Lowest level of a polyomino of 14 squares with attractive walls

· · · A · ·
· B C D E F
· G H I J K
L M · N · ·

In the union of these 14 unit squares, a particle has the energy ∫|∇ψ|² + ∮αψ², so that ∂ψ/∂n + αψ = 0 on the boundary. Here α = −1 on every wall. Bound the lowest eigenvalue λ, in the continuum. How does λ respond to a change of one wall?

Bounds are rounded outwards (lower ones down, upper ones up). Gaps come from the printed bounds.

A constant ψ gives λ ≤ (−1×22)/14 = −11/7. Along a straight run of squares, the energy per unit probability is at least the lowest level of an interval with the same length and end coefficients.

direction | runs | length | α at the ends | level ≥
along x | A, N | 1 | −1, −1 | −2.383
along x | BCDEF, GHIJK | 5 | −1, −1 | −1.026
along x | LM | 2 | −1, −1 | −1.440
along y | ADIN | 4 | −1, −1 | −1.067
along y | BGM | 3 | −1, −1 | −1.170
along y | CH, EJ, FK | 2 | −1, −1 | −1.440
along y | L | 1 | −1, −1 | −2.383

No square's two runs are cheaper than L's, so slicing gives λ ≥ −3.823.

From above, try a piecewise bilinear ψ with these corner values:

 ·  ·  ·  0  0  ·  ·
 ·  1  0  0  0  0  0
 ·  1  0  0  0  0  0
12  3  1  0  0  0  0
12  5  6  0  0  ·  ·

Summed over A to N, ∫|∇ψ|² = (0 + 6 + 0 + 0 + 0 + 0 + 28 + 4 + 0 + 0 + 0 + 394 + 84 + 0)/6 = 86 and ∫ψ² = (0 + 12 + 0 + 0 + 0 + 0 + 70 + 4 + 0 + 0 + 0 + 2500 + 546 + 0)/36 = 87. The integral of ψ² is 334 where α = −1. So λ ≤ −248/87 ≤ −2.850.

Hersch's method gives each shared edge its own number p, and adds p∫ψ² over that edge to the energy on one side and −p∫ψ² on the other, which changes nothing in total. Each square then separates into intervals with these Robin coefficients at their ends (α at walls), and λ is at least the lowest square's level. The table gives each interval's two coefficients and its ground state, with rounded constants and coordinates measured within the square, and adds up the exact levels, each rounded down.

square | x ends: ground state | y ends: ground state | level ≥
A | (−1, −1): cosh(1.54x − 0.77) | (1.08, −1): sinh(0.988y + 1.6) | −2.383 − 0.976 = −3.359
B | (−1, 1.04): sinh(0.994(1−x) + 1.9) | (−0.99, −1): cosh(1.54y − 0.76) | −0.988 − 2.369 = −3.357
C | (−1.04, 1.18): sinh(1.02(1−x) + 1.3) | (−0.94, −1): cosh(1.52y − 0.72) | −1.042 − 2.300 = −3.342
D | (−1.18, 1.24): sinh(1.17(1−x) + 1.8) | (−0.5, −1.08): cosh(1.40y − 0.37) | −1.378 − 1.958 = −3.336
E | (−1.24, 0.55): cosh(1.32(1−x) + 0.45) | (−0.27, −1): cosh(1.27y − 0.22) | −1.731 − 1.623 = −3.354
F | (−0.55, −1): cosh(1.36x − 0.43) | (−0.09, −1): cosh(1.22y − 0.074) | −1.860 − 1.497 = −3.357
G | (−1, 1.52): sinh(0.927(1−x) + 0.71) | (−1.55, 0.99): cosh(1.58(1−y) + 0.74) | −0.859 − 2.498 = −3.357
H | (−1.52, 1.41): cosh(1.53(1−x) + 1.6) | (−1, 0.94): cosh(1.01(1−y) + 1.7) | −2.328 − 1.020 = −3.348
I | (−1.41, 1.37): cosh(1.41(1−x) + 2.1) | (−1.08, 0.5): cosh(1.17(1−y) + 0.46) | −1.996 − 1.363 = −3.359
J | (−1.37, 0.66): cosh(1.43(1−x) + 0.50) | (−1, 0.27): cosh(1.14(1−y) + 0.24) | −2.043 − 1.290 = −3.333
K | (−0.66, −1): cosh(1.40x − 0.51) | (−1, 0.09): cosh(1.18(1−y) + 0.077) | −1.969 − 1.387 = −3.356
L | (−1, 1.08): sinh(0.988(1−x) + 1.6) | (−1, −1): cosh(1.54y − 0.77) | −0.976 − 2.383 = −3.359
M | (−1.08, −1): cosh(1.58(1−x) − 0.75) | (−1, 1.55): sinh(0.923(1−y) + 0.69) | −2.499 − 0.853 = −3.352
N | (−1, −1): cosh(1.54x − 0.77) | (−1, 1.08): sinh(0.988(1−y) + 1.6) | −2.383 − 0.976 = −3.359

Hence λ ≥ −3.359, set by A, I, L and N. Subdividing tightens this. Each row below uses the optimal p on its grid for the lower bound, and Rayleigh–Ritz with piecewise biquadratic functions for the upper one. Graded parts grow as 1:3:5:… from both ends.

parts per side | numbers p | functions | lower | upper | gap/(−upper) | time
1 | 17 | 79 | −3.357 | −3.294 | 1.9% | 10 ms
2 equal | 90 | 269 | −3.328 | −3.303 | 0.76% | 20 ms
4 graded | 404 | 985 | −3.3136 | −3.3067 | 0.21% | 60 ms
8 graded | 1704 | 3761 | −3.3092 | −3.3073 | 0.057% | 0.3 s
16 graded | 6992 | 14689 | −3.30794 | −3.30748 | 0.014% | 1.0 s

With a single wall changed, the same two methods give these enclosures of λ, for seven of the 16 walls.

wall | α | lower | upper
top of EF | −1 → 0 | −3.309 | −3.307
right of A | −1 → 0 | −3.309 | −3.307
left of BG | −1 → 0 | −3.282 | −3.280
top of A | −1 → 0 | −3.309 | −3.307
bottom of LM | −1 → 0 | −3.076 | −3.074
bottom of N | −1 → 0 | −3.309 | −3.307
top of L | −1 → 0 | −3.076 | −3.074